Finite-size gap criteria for a qutrit chain with a matrix-product ground state

On an infinite chain with the states |0⟩, |1⟩, |2⟩, Ω has amplitudes ⋯A(s₁)A(s₂)⋯, where
A(0) = [[2,−1], [0,−1]]
A(1) = [[1,1], [0,1]]
A(2) = [[1,1], [2,0]]
In H = Σhᵢ, each h projects 2 adjacent sites on the kernel of their density matrix in Ω. Bound the bulk gap Δ.

All bounds are rounded outwards (lower ones down, upper ones up). The percentage width comes from the printed bounds.

The entries of A(s₁)A(s₂) give the 2-site states that occur in Ω:
(1,1): 4|00⟩ + 2|01⟩ + 2|10⟩ + |11⟩ + 3|12⟩ + 2|20⟩ + |21⟩ + 3|22⟩
(1,2): −|00⟩ + |01⟩ + 2|02⟩ − 2|10⟩ + 2|11⟩ + |12⟩ − 2|20⟩ + 2|21⟩ + |22⟩
(2,1): −2|02⟩ + 2|12⟩ + 4|20⟩ + 2|21⟩ + 2|22⟩
(2,2): |00⟩ − |01⟩ − |10⟩ + |11⟩ − 2|20⟩ + 2|21⟩ + 2|22⟩
They span 4 of 9 dimensions. Products of length 2 span all 2×2 matrices and 3 sites have exactly 4 zero-energy states. So on any longer stretch those differ only by their end indices, and Ω is the infinite chain's only one. The range of h is the orthogonal complement, spanned by these vectors:
|01⟩ − |02⟩ + |11⟩ − |12⟩
|02⟩ + |10⟩ + |11⟩ − 2|12⟩ + |20⟩ + |21⟩
|00⟩ + |01⟩ − 2|10⟩ − 2|11⟩
|00⟩ − |01⟩ − 2|10⟩ + 2|11⟩ + |20⟩ − 2|21⟩
|00⟩ − |02⟩ − |11⟩ + 2|12⟩ − |20⟩ + 2|21⟩ − 3|22⟩

H² is H plus anticommutators, and only those of overlapping terms can be negative. Projectors obey {h₁,h₂} ≥ −c(h₁ + h₂), where c² is the largest eigenvalue x < 1 of h₁h₂. Its distinct blocks with such an x above 0:
On the 27 states connected to |000⟩ h₁ and h₂ have ranks 15 and 15; x = 0.725
So c ≤ 0.852: H² ≥ (1 − 2c)H has coefficient −0.704 and fails.

Finite-size criteria. Let εₘ be the least nonzero level of m consecutive terms. Here ε₅ ≥ 0.1684, so for weights wⱼ the translates of (Σwⱼhⱼ)² sum to at least ε₅(Σwⱼ)²H/5, by Cauchy–Schwarz. That sum counts the products of terms n apart with weight qₙ = Σwⱼwⱼ₊ₙ. Compared with q₁H², it lacks only products of commuting terms, which are ≥ 0, and h² = h bounds its excess.
Knabe's flat weights: w = (1, 1, 1, 1, 1), q = (5, 4, 3, 2, 1), so 4H² + H ≥ (5²/5)·0.1684H, which is empty unless ε₅ > 1/5.
Gosset and Mozgunov's j(m + 1 − j): w = (5, 8, 9, 8, 5), q = (259, 224, 154, 80, 25), so 224H² + 35H ≥ (35²/5)·0.1684H, and Δ ≥ 0.0279.

The transfer map E(X) = ΣA(s)XA(s)ᵀ is [[6,0,0,3], [2,−1,2,2], [2,2,−1,2], [4,0,0,2]] on X₁₁,X₁₂,X₂₁,X₂₂. From (x + 3)x(x − 1)(x − 8) = 0 its top eigenvalue is λ = 8, with left eigenvector L = diag(2, 1) and right R = [[21,10], [10,14]]. The next in modulus is −3, so the correlation length is 1.02.

One site has density matrix [[65,31,28], [31,62,65], [28,65,97]]/224. A single mode Σₓe^(ikx)(Oₓ − ⟨O⟩)Ω is orthogonal to Ω, so Δ is at most its energy f/S, where f and S are the Fourier sums over all x of ⟨O₀†HOₓ⟩ and of the connected Cₓ = ⟨O₀†Oₓ⟩. Cₓ and S come from unrounded values:
O | ⟨O⟩ | C₀, C₁, C₂ | f | k | S | Δ ≤
|0⟩⟨0| | 65/224 | 0.206, 0.0704, 0.0133 | 0.1715 + 0.05053 cos k | 0 | 0.3771 | 0.589
|0⟩⟨1| | 31/224 | 0.258, 0.00484, 0.00596 | 0.147 + 0.0628 cos k | π | 0.272 | 0.310
|0⟩⟨2| | 1/8 | 187/448, −27/448, 33/896 | 0.257 + 0.0134 cos k | π | 0.656 | 0.372
|1⟩⟨0| | 31/224 | 0.271, 0.00484, 0.00596 | 0.369 + 0.0201 cos k | π | 0.285 | 1.23
|1⟩⟨1| | 31/112 | 0.200, −93/12544, −53/25088 | 0.303 − 0.0621 cos k | 0 | 0.181 | 1.34
|1⟩⟨2| | 65/224 | 0.349, 0.0402, −0.00245 | 0.490 + 0.0909 cos k | 0 | 0.427 | 1.37
|2⟩⟨0| | 1/8 | 123/448, −27/448, 33/896 | 0.253 + 0.00605 cos k | π | 0.513 | 0.482
|2⟩⟨1| | 65/224 | 0.193, 0.0402, −0.00245 | 0.228 + 0.0897 cos k | 2π/3 | 0.158 | 1.16
|2⟩⟨2| | 97/224 | 0.246, 0.0206, 55/6272 | 0.328 + 0.00272 cos k | 0 | 0.307 | 1.08
Optimizing a plane wave of one tensor B that replaces the A's on 1, 2, 3, 4, 5 sites (8, 24, 72, 216, 648 parameters, 2 s) gives Δ ≤ 0.1710, 0.1680, 0.1677, 0.1677, 0.1677 at k = π.

The lower bounds from each length follow, except Knabe's, which is never positive. A semidefinite program also finds a γ for which H² − γH splits into positive m-term pieces and positive distant products, so Δ ≥ γ.
m | largest matrix | εₘ ≥ | Gosset–Mozgunov | unknowns in the program | γ | seconds
2 | 27 | 0.1483 | none | 15 | fails (≈ −0.026) | 0.01
3 | 81 | 0.1635 | none | 276 | 0.1617 | 0.1
4 | 243 | 0.1687 | none | 3003 | 0.1665 | 9
5 | 729 | 0.1684 | 0.0279 | – | not run | 0.4

So 0.1665 ≤ Δ ≤ 0.1677, a width of 0.72% of the upper bound.

Multiplying A(1) by t and rebuilding h gives these brackets, from γ on 3 terms and B on 4 sites:
t | correlation length | Δ
1/3 | 2.34 | 0.0102 to 0.0115
1/2 | 1.93 | 0.0274 to 0.0298
1 | 1.02 | 0.161 to 0.168
2 | 0.673 | 0.393 to 0.419
3 | 0.854 | 0.177 to 0.224